First stop band for sound in a laminate of six layers

Longitudinal waves cross an infinite laminate of period 1, obeying −(p u′)′ = λ w u with λ = (2πν)². Its layers have thicknesses d = 0.05, 0.15, 0.1, 0.15, 0.45 and 0.1, moduli p = 4, 2, 10, 2, 10 and 2, and densities w = 1, 1, 2, 8, 12 and 2. Bound the frequencies ν₁ and ν₂ at the edges of the first gap.

Bounds are rounded outwards (lower ones down, upper ones up). Percentages come from the printed numbers, and those after “at least” are rounded down.

The edges are the two lowest antiperiodic eigenvalues λⱼ = 1/xⱼ, and by Hadamard's theorem the period's transfer matrix has (2 + tr T)/4 = Π(1 − λxⱼ). A layer with r = d/p, m = wd and φ² = λrm multiplies (u, pu′) by [[cos φ, r sin φ/φ], [−λm sin φ/φ, cos φ]]. The running product T is a power series with exact rational coefficients, shown here cut short and rounded:

through layer | r | m | T₁₁ | T₁₂ | T₂₁ | T₂₂
1 | 0.0125 | 0.05 | 1 − 0.0003125λ + 1.6276×10⁻⁸λ² | 0.0125 − 1.3021×10⁻⁶λ | −0.05λ + 5.2083×10⁻⁶λ² | 1 − 0.0003125λ + 1.6276×10⁻⁸λ²
2 | 0.075 | 0.15 | 1 − 0.0096875λ + 1.4469×10⁻⁵λ² | 0.0875 − 0.00023568λ | −0.2λ + 0.00061458λ² | 1 − 0.0078125λ + 1.0758×10⁻⁵λ²
3 | 0.01 | 0.2 | 1 − 0.0126875λ + 3.1136×10⁻⁵λ² | 0.0975 − 0.00040464λ | −0.4λ + 0.0028188λ² | 1 − 0.0263125λ + 7.1706×10⁻⁵λ²
4 | 0.075 | 1.2 | 1 − 0.0876875λ + 0.0016010λ² | 0.1725 − 0.0078906λ | −1.6λ + 0.054044λ² | 1 − 0.18831λ + 0.0038338λ²
5 | 0.045 | 5.4 | 1 − 0.28119λ + 0.020063λ² | 0.2175 − 0.039146λ | −7λ + 0.94066λ² | 1 − 1.2413λ + 0.10951λ²
6 | 0.05 | 0.2 | 1 − 0.63619λ + 0.069090λ² | 0.2675 − 0.10238λ | −7.2λ + 1.0322λ² | 1 − 1.2898λ + 0.12362λ²

The full, unrounded product has
(2 + tr T)/4 ≈ 1 − 0.4815 λ + 0.04817776 λ² − 0.001872467 λ³ + 3.851877×10⁻⁵ λ⁴ − 4.909344×10⁻⁷ λ⁵ + …

The xⱼ are the Green's operator's eigenvalues, all positive, and Newton's identities give its traces sₙ = Σ xⱼⁿ:
s₁ = Σr Σm/4 = 0.2675×7.2/4 = 0.4815
s₂ ≈ 0.4815 s₁ − 0.04817776 × 2 ≈ 0.1354867
s₃ ≈ 0.4815 s₂ − 0.04817776 s₁ + 0.001872467 × 3 ≈ 0.04765666
s₄ ≈ 0.4815 s₃ − 0.04817776 s₂ + 0.001872467 s₁ − 3.851877×10⁻⁵ × 4 ≈ 0.01716675
s₅ ≈ 0.4815 s₄ − 0.04817776 s₃ + 0.001872467 s₂ − 3.851877×10⁻⁵ s₁ + 4.909344×10⁻⁷ × 5 ≈ 0.006207401

Since x₁ ≤ s₁, ν₁ ≥ 0.229 (Lyapunov, Krein). The ratio sₙ/sₙ₋₁ bounds x₁ from below, being a weighted mean of the xⱼ. Likewise the roots of (s₃ − xs₂)(s₅ − xs₄) = (s₄ − xs₃)² are Ritz values, and bound x₁ and x₂ from below. From these s₂ to s₅, x² − 0.418766x + 0.0205943 ≈ 0, so x₁ ≥ 0.36185 and x₂ ≥ 0.0569. Each leaves less of s₅ for the other: x₁⁵ + x₂⁵ ≤ s₅, with x₂ ≤ x₁, gives x₁ ≤ 0.36189 and x₂ ≤ 0.0825. The exact traces confirm all four. Without rounding, in terms of ν = 1/(2π√x), and ending at other traces, against a true gap of about 0.36615 (uncertified, from the roots of 2 + tr T):

last trace | ν₁ | ν₂ | share of the gap proved
1 | ≥ 0.229 | ≥ 0.324 | none
2 | [0.262, 0.301] | ≥ 0.326 | 6.83%
3 | [0.2643, 0.2684] | ≥ 0.397 | 35.1%
4 | [0.26453, 0.26486] | [0.472, 0.877] | 56.6%
5 | [0.264565, 0.264579] | [0.557, 0.668] | 79.9%
6 | [0.2645673, 0.2645680] | [0.604, 0.639] | 92.7%
7 | [0.2645674, 0.2645675] | [0.622, 0.633] | 97.6%
8 | [0.2645674, 0.2645675] | [0.6283, 0.6313] | 99.3%
9 | [0.2645674, 0.2645675] | [0.63005, 0.63087] | 99.8%

Nine traces take 29 ms and forbid 0.2645675 < ν < 0.63005, a band 82% as wide as its central frequency. By their upper bounds, the two edges supply at least 75% and 13% of s₁, and 99% and 0.54% of s₃. The travel time is Σ√(rm) ≈ 0.0250 + 0.106 + 0.0447 + 0.300 + 0.493 + 0.100, so Bragg's condition gives ν ≈ 0.468, inside the gap.